Bounds on ground-state correlations in the Kondo lattice model on the chain at n = 1

Spin-½ electrons move on an infinite one-dimensional lattice. Each site i also has a localized spin ½, labelled i′. The bonds are j–(j+1). Each site has two bonds.

  H = −Σ_bonds t T_ij + Σ_sites J_K S_i·S_i′,

with T_ij = Σ_σ (c†_iσ c_jσ + h.c.), q_i = n_i − 1 and S_i the spin at i. Here t = 1 and J_K = 0.5. There is n = 1 electron per site, and e is the ground-state energy per site. What can be proved about ⟨S_0·S_0′⟩ and ⟨T_01⟩ and about other local means, in any ground state averaged over the translations and point symmetries of H?

Bounds and proved ranges are rounded outwards (lower ends down, upper ends up). Percentages and ratios come from the printed numbers.

Averaging also over spin rotations and the particle–hole symmetry changes none of the means bounded here. The state's expectation values (moments) have the given density, and obey four more kinds of constraint. Minimizing and maximizing a mean over all symmetric moments that do so is a semidefinite program, whose dual certifies the range.

Positivity: ⟨O†O⟩ ≥ 0 for every O on one bond, and for all linear combinations of the following. Operators are taken from windows: those of radius 0 to 6, counted in bonds, around the sites 0 1 hold 2, 4, 6, 8, 10, 12 and 14 sites. The largest supplies c_i; {b_i, S_i′ c_i}. That of radius 5 supplies S_i; {n_i, n_i², S_i S_i′}; c_i c_i; c†_i c_j; c_i c_j; q_i c_j; S_i c_j; c†_i c_j c_j; q_i c_l. Here a pair i, j is a bond; l is two bonds from i; b_iσ = (2n_i,−σ − 1)c_iσ. Adjoints and all spin components are included, and an index may be primed. These involve 737 moments and give e ≥ −1.3172.

Energy: a ground state lies below every trial state. Uncorrelated sites, filled at random so as to minimize just the on-site terms, have energy −0.375. A Fermi sea among frozen local spins (hardly any net spin) gives e ≤ −1.2848. Matrix-product states of bond dimension 16, 40 and 100 give e ≤ −1.2954, −1.2986 and −1.2994. So the moments' energy is held below −1.2994.

Stationarity: ⟨[H, O]⟩ = 0 for every number-conserving O. A search among O of low degree gave 14 independent equations with no new moments, raising the bound to −1.3165.

Stability: the state is a ground state of H − μN for some chemical potential μ, so ⟨O†[H − μN, O]⟩ ≥ 0. This is imposed for linear combinations of one-site operators from the window of radius 5. Particle–hole symmetry allows μ = 0, so they may add or remove particles. For Hermitian O it is the sum rule ⟨[O, [H, O]]⟩ ≥ 0:
  O = q_0 gives 2⟨T_01⟩ ≥ 0;
  O = Sᶻ_0 gives −(1/3)⟨S_0·S_0′⟩ + 0.5⟨T_01⟩ ≥ 0.

The table has the proved ranges as constraints are added, and then as some are weakened again.
constraints | ⟨S_0·S_0′⟩ | ⟨T_01⟩ | seconds
single bonds and energy | −0.587 to 0.201 | 1.006 to 2.000 | <0.1
positivity and energy | −0.257 to −0.036 | 1.171 to 1.281 | 6
+ stationarity | −0.212 to −0.046 | 1.193 to 1.277 | 6
+ stability | −0.210 to −0.047 | 1.194 to 1.276 | 7
all four, with the mean-field ceiling −1.2848 | −0.222 to −0.036 | 1.173 to 1.278 | 7
no energy ceiling | −0.222 to −0.034 | 1.165 to 1.278 | 7
no energy ceiling and no stability | −0.522 to 0.250 | −1.283 to 1.283 | 5
For ⟨S_0·S_0′⟩, stationarity narrows the range by 25%, and stability then narrows it by 1.8%. With no ceiling it is 1.2 times as wide, and there stability cuts 76% of the range. For ⟨T_01⟩, stationarity narrows the range by 24%, and stability then narrows it by 2.4%. With no ceiling it is 1.4 times as wide, and there stability cuts 96% of the range.

With all constraints, and P_ij = c†_i↑ c†_i↓ c_j↓ c_j↑ + h.c., the proved ranges are these, beside uncertified values.
mean | bonds apart | proved range | best trial state | mean field
⟨q_0²⟩ | 0 | 0.425 to 0.518 | 0.472 | 0.486
⟨T_01⟩ | 1 | 1.194 to 1.276 | 1.243 | 1.264
⟨T_03⟩ | 3 | −0.461 to −0.257 | −0.378 | −0.407
⟨S_0·S_0′⟩ | 0 | −0.210 to −0.047 | −0.113 | −0.041
⟨S_0′·S_1′⟩ | 1 | −0.695 to 0.249 | −0.335 | −0.250
⟨S_0·S_1⟩ | 1 | −0.191 to −0.124 | −0.156 | −0.157
⟨S_0·S_2⟩ | 2 | −0.070 to 0.065 | 0.012 | 0.008
⟨S_0′·S_2′⟩ | 2 | −0.708 to 0.250 | 0.237 | 0.250
⟨S_0′·S_3′⟩ | 3 | −0.743 to 0.250 | −0.263 | −0.250
⟨S_0·S_3⟩ | 3 | −0.130 to 0.108 | −0.022 | −0.022
⟨q_0 q_1⟩ | 1 | −0.253 to −0.138 | −0.195 | −0.200
⟨q_0 q_2⟩ | 2 | −0.067 to 0.052 | −0.007 | −0.004
⟨q_0 q_3⟩ | 3 | −0.113 to 0.069 | −0.019 | −0.021
⟨P_01⟩ | 1 | 0.142 to 0.243 | 0.195 | 0.200
⟨P_02⟩ | 2 | −0.079 to 0.058 | −0.007 | −0.004
⟨P_03⟩ | 3 | −0.122 to 0.146 | 0.018 | 0.021

The sign of the spin correlation is antiferromagnetic for ⟨S_0·S_0′⟩ and ⟨S_0·S_1⟩, and left open for ⟨S_0′·S_1′⟩, ⟨S_0·S_2⟩, ⟨S_0′·S_2′⟩, ⟨S_0′·S_3′⟩ and ⟨S_0·S_3⟩. The ranges exclude the mean-field value of ⟨S_0·S_0′⟩. The energy itself is known to 1.8% of the 0.9244 gained over the uncorrelated sites: −1.3165 ≤ e ≤ −1.2994.